Lowest level of a quantum-well structure with 350 meV barriers

In this cross-section the outer rectangles reach to infinity. The inner columns are 4, 3 and 4 nm wide, and the inner row is 6 nm high.

  1    2   [3]   4    5
  6   [7]  [8]  [9]  10
 11  [12]  13  [14]  15

Brackets mark the well material, with V = 0 and effective mass m = 0.067. Elsewhere V = 350 meV and m = 0.1. Bound the lowest level E of −∇·c∇ + V in the plane, where c = (38.1/m) meV·nm², and its binding energy below the continuum of the quantum wells. Where is the coarse lower bound's slack?

Bounds, including those on the binding energy, are rounded outwards (lower ones down, upper ones up). Gaps and binding energies come from the printed bounds.

In meV and nm, c = 568.7 in the well and 381.0 outside. Motion along any one column or row costs at least that line's one-dimensional lowest level ε.

line | well widths | ε ≥
column 1, 6, 11 | no well | 350
column 2, 7, 12 | unbounded | 0
column 3, 8, 13 | unbounded | 0
column 4, 9, 14 | unbounded | 0
column 5, 10, 15 | no well | 350
row 1, 2, 3, 4, 5 | 3 nm | 147.6
row 6, 7, 8, 9, 10 | 11 nm | 28.1
row 11, 12, 13, 14, 15 | 4 nm and 4 nm | 103.9

The outermost lines put the continuum's edge between 103.960 and 103.961. With ε as the potential along the other axis, and the smaller c throughout, the adiabatic bound is E ≥ 21.8 by columns and 63.1 by rows. Hard walls around an 11×6 nm rectangle give E ≤ 568.7×157π²/4356 ≤ 202.3, too high to show binding.

Hersch's method gives each shared border its own number p, and adds p∫ψ² over that border to the energy on one side and −p∫ψ² on the other, which changes nothing in total. Each rectangle then separates into intervals with these Robin coefficients at their ends (c∂ψ/∂n + pψ = 0), and E is at least the lowest rectangle's level. The table gives each interval's two coefficients and its ground state, with rounded constants and coordinates measured within the rectangle, and adds up the exact levels, each rounded down.

rectangle | x ends: ground state | y ends: ground state | level ≥
1 | (open, −185): exp(0.486x) | (−265, open): exp(−0.696y) | 350 − 89.9 − 184.4 = 75.7
2 | (185, −220): cosh(0.578x + 1.2) | (−240, open): exp(−0.630y) | 350 − 127.5 − 151.2 = 71.3
3 | (220, 220): cos(0.464x − 0.70) | (−170, open): exp(−0.299y) | 122.2 − 50.9 = 71.3
4 | (−220, 185): cosh(0.578(4−x) + 1.2) | (−240, open): exp(−0.630y) | 350 − 127.5 − 151.2 = 71.3
5 | (−185, open): exp(−0.486x) | (−265, open): exp(−0.696y) | 350 − 89.9 − 184.4 = 75.7
6 | (open, −340): exp(0.892x) | (55, 265): sin(0.278(6−y) + 0.38) | 350 − 303.5 + 29.4 = 75.9
7 | (340, −40): sin(0.227x + 0.36) | (115, 240): sin(0.273(6−y) + 0.57) | 29.2 + 42.2 = 71.4
8 | (40, 40): cos(0.213x − 0.32) | (200, 170): cos(0.284y − 0.89) | 25.7 + 45.8 = 71.5
9 | (−40, 340): sin(0.227(4−x) + 0.36) | (115, 240): sin(0.273(6−y) + 0.57) | 29.2 + 42.2 = 71.4
10 | (−340, open): exp(−0.892x) | (55, 265): sin(0.278(6−y) + 0.38) | 350 − 303.5 + 29.4 = 75.9
11 | (open, −320): exp(0.840x) | (open, −55): exp(0.144y) | 350 − 268.8 − 8.0 = 73.2
12 | (320, 195): cos(0.410x − 0.94) | (open, −115): exp(0.202y) | 95.4 − 23.3 = 72.1
13 | (−195, −195): cosh(0.670x − 1.0) | (open, −200): exp(0.525y) | 350 − 171.1 − 105.0 = 73.9
14 | (195, 320): cos(0.410x − 0.70) | (open, −115): exp(0.202y) | 95.4 − 23.3 = 72.1
15 | (−320, open): exp(−0.840x) | (open, −55): exp(0.144y) | 350 − 268.8 − 8.0 = 73.2

Hence E ≥ 71.3, set by rectangles 2, 3 and 4. Subdividing tightens this. Each row below uses the optimal p on its grid for the lower bound, and Rayleigh–Ritz with piecewise biquadratic functions for the upper one. Those end in exponential tails.

parts per inner side | per open side | numbers p | lower | upper | gap/binding | time
1 | 1 | 22 | 71.76 | 78.51 | 23% | 10 ms
2 | 2 | 104 | 73.41 | 74.52 | 3.7% | 20 ms
4 | 4 | 448 | 73.98 | 74.29 | 1.0% | 60 ms
8 | 8 | 1856 | 74.178 | 74.257 | 0.27% | 0.2 s
16 | 17 | 8068 | 74.233 | 74.254 | 0.071% | 1.3 s

It binds by 29.706 to 29.728 meV (the table divides by the first), where the adiabatic bound allows 40.9 and the certificate 32.7.

With undivided rectangles, the best p makes all 15 levels equal, and their Lagrange multipliers act as probabilities. On the best trial state the 15 inequalities have a total slack of 74.254 − 71.76 ≈ 2.5. The shares, uncertified, are:

rectangle | multiplier | trial probability | slack
8 | 30.3% | 30.5% | 8.0%
7, 9 (each) | 21.6% | 22.4% | 10.5%
12, 14 (each) | 7.2% | 6.5% | 9.8%
3 | 5.2% | 4.2% | 4.8%
13 | 2.3% | 2.7% | 20.7%
2, 4 (each) | 1.1% | 1.2% | 12.3%
6, 10 (each) | 0.7% | 0.8% | 0.3%
the other four together | 1.0% | 0.8% | 0.9%
sum as rounded | 100.0% | 100.0% | 100.2%